Bounds on the magnetization of the Hubbard model of poly(1,3-cyclobutadienylene vinylidene)

An infinite chain of C6H4 units is modelled by one π orbital on each of the sites A, B, C, D, E, F (carbon). Each cell's bonds, with the far end's cell offset in brackets, are of three types:
  α: E–F, with t = 2.6
  β: A–B, A–D, B–C, C–D, with t = 2.4
  γ: C–E, E–A(1), with t = 2.2
Coordination numbers are 3 for A, C and E, 2 for B and D, and 1 for F.

  H = −Σ_bonds t T_ij + Σ_sites (U/2) q_i²,

with T_ij = Σ_σ (c†_iσ c_jσ + h.c.) and q_i = n_i − 1. Here U = 8. Energies are in eV. There is n = 1 electron per site. Let m be twice the total Sᶻ per site, and e(m) the lowest energy per site at that m. How large can m be in a ground state, with and without a field term −b m?

Bounds are rounded outwards (lower ones down, upper ones up), the lines' intercepts down and trial values Φ up; a tiny safety margin can shift even round values. Percentages come from the printed numbers, and the percentage of saturation is rounded up.

Lower bounds come from Anderson's argument. In a symmetry-averaged state equivalent terms have equal means, so one cell of H − 2bSᶻ has the same mean as any cluster operator h with the same total coefficient for each type of term. That mean is at least the lowest level of h over all particle numbers. The equivalent sites are A ~ C and B ~ D. The coefficients are optimized on the sites B0 C0 E0 F0, and then on E0 F0 A1 B1 C1 D1 E1 F1, in 8 s a point. Sites are named by position, so B1 is site B of cell 1. Upper bounds are from matrix-product states of bond dimension up to 56. The gap between the two is given relative to the energy 1.570 that the lowest trial state gains over uncorrelated sites, filled at random so as to minimize just the on-site terms. These have energy 0.

At m = 1/6, with sites numbered from 1 as listed, the coefficients on four sites, at b = 1.14, round to
  h = −2.6 T_34 − 9.6 T_12 − 4.4 T_23 + 8 q_2² + 8 q_1² + 4 q_3² + 4 q_4² − 4.56 Sᶻ_2 − 4.56 Sᶻ_1 − 2.28 Sᶻ_3 − 2.28 Sᶻ_4.
With 0, 1, 2, … electrons the lowest levels are about 24.00, 3.45, −7.22, −14.31, −16.636, −14.31, −7.22, 3.45, 24.00. The proved minimum gives e ≥ [−16.6363 + 1.14]/6 ≥ −2.583.

At m = 5/6, the coefficients on four sites, at b = 3.764, round to
  h = −2.6 T_34 − 9.6 T_12 − 4.4 T_23 + 8 q_2² + 8 q_1² + 4 q_3² + 4 q_4² − 15.056 Sᶻ_2 − 15.056 Sᶻ_1 − 7.528 Sᶻ_3 − 7.528 Sᶻ_4.
The levels are about 24.00, −1.70, −12.73, −19.75, −22.584, −19.75, −12.73, −1.70, 24.00. The proved minimum gives e ≥ [−22.5841 + 3.764 × 5]/6 ≥ −0.628.

The table's other lower bounds, including all those on 8 sites, come from separate certificates that are not shown. Unless stated otherwise, what follows uses the better lower bound in each row. Full polarization is m = 1. Each certificate holds at every m, as a line of slope b below e(m).
m | lower bound, 4 sites | lower bound, 8 sites | upper bound | gap | the better bound's line
0 | −2.770 | −1.700 | −1.570 | 8.3% | −1.7
1/6 | −2.583 | −1.671 | −1.536 | 8.6% | −1.702 + 0.185m
1/3 | −2.393 | −1.598 | −1.492 | 6.8% | −1.929 + 0.992m
1/2 | −1.883 | −1.419 | −1.268 | 9.6% | −2.361 + 1.883m
2/3 | −1.255 | −1.024 | −0.952 | 4.6% | −2.626 + 2.403m
5/6 | −0.628 | −0.531 | −0.490 | 2.6% | −3.186 + 3.185m
The fully polarized state is a single product state, with e(1) = 0 exactly.

Without a field, no line may lie above a trial energy at the ground state's m. Here the state with m = 0 reaches −1.570, so m ≤ (−1.570 + 1.929)/0.992 ≤ 0.37. That is 37% of saturation at most. The lattice is bipartite with equal sublattices and half filled, so by Lieb's theorem finite periodic samples of even length have singlet ground states. By convexity and spin reversal e(0) is the minimum, so full polarization costs at least 0.000 + 1.570 = 1.57 and at most 0.000 + 1.700 = 1.7 eV per site. To beat the state with m = 5/6, saturation needs b ≥ (0.000 + 0.490)/(1/6) ≥ 2.940.

In a field, m minimizes e − bm. A line a + sm and a trial value Φ of e − bm then require a + (s − b)m ≤ Φ.
  At b = 0.6 the state with m = 1/3 reaches −1.692, so m ≤ (−1.692 + 2.626)/(2.403 − 0.6) ≤ 0.52.
  At b = 1.3 the state with m = 1/3 reaches −1.925, so m ≥ (−1.925 + 1.702)/(0.185 − 1.3) ≥ 0.20 and m ≤ (−1.925 + 2.626)/(2.403 − 1.3) ≤ 0.64.
  At b = 1.9 the state with m = 2/3 reaches −2.218, so m ≥ (−2.218 + 1.929)/(0.992 − 1.9) ≥ 0.31 and m ≤ (−2.218 + 3.186)/(3.185 − 1.9) ≤ 0.76.
  At b = 2.5 the state with m = 2/3 reaches −2.618, so m ≥ (−2.618 + 1.929)/(0.992 − 2.5) ≥ 0.45 and m ≤ (−2.618 + 3.186)/(3.185 − 2.5) ≤ 0.83.

Convexity also brackets the field that holds a given m between chords (lower limits under 0.01 are left out):
  m = 1/6: b ≤ (−1.492 + 1.671)/(1/6) ≤ 1.08
  m = 1/3: b ≤ (−0.952 + 1.598)/(1/3) ≤ 1.94
  m = 1/2: b ≥ (−1.419 + 1.492)/(1/6) ≥ 0.43 and b ≤ (−0.490 + 1.419)/(1/3) ≤ 2.79
  m = 2/3: b ≥ (−1.024 + 1.268)/(1/6) ≥ 1.46 and b ≤ (0.000 + 1.024)/(1/3) ≤ 3.08
  m = 5/6: b ≥ (−0.531 + 0.952)/(1/6) ≥ 2.52 and b ≤ (0.000 + 0.531)/(1/6) ≤ 3.19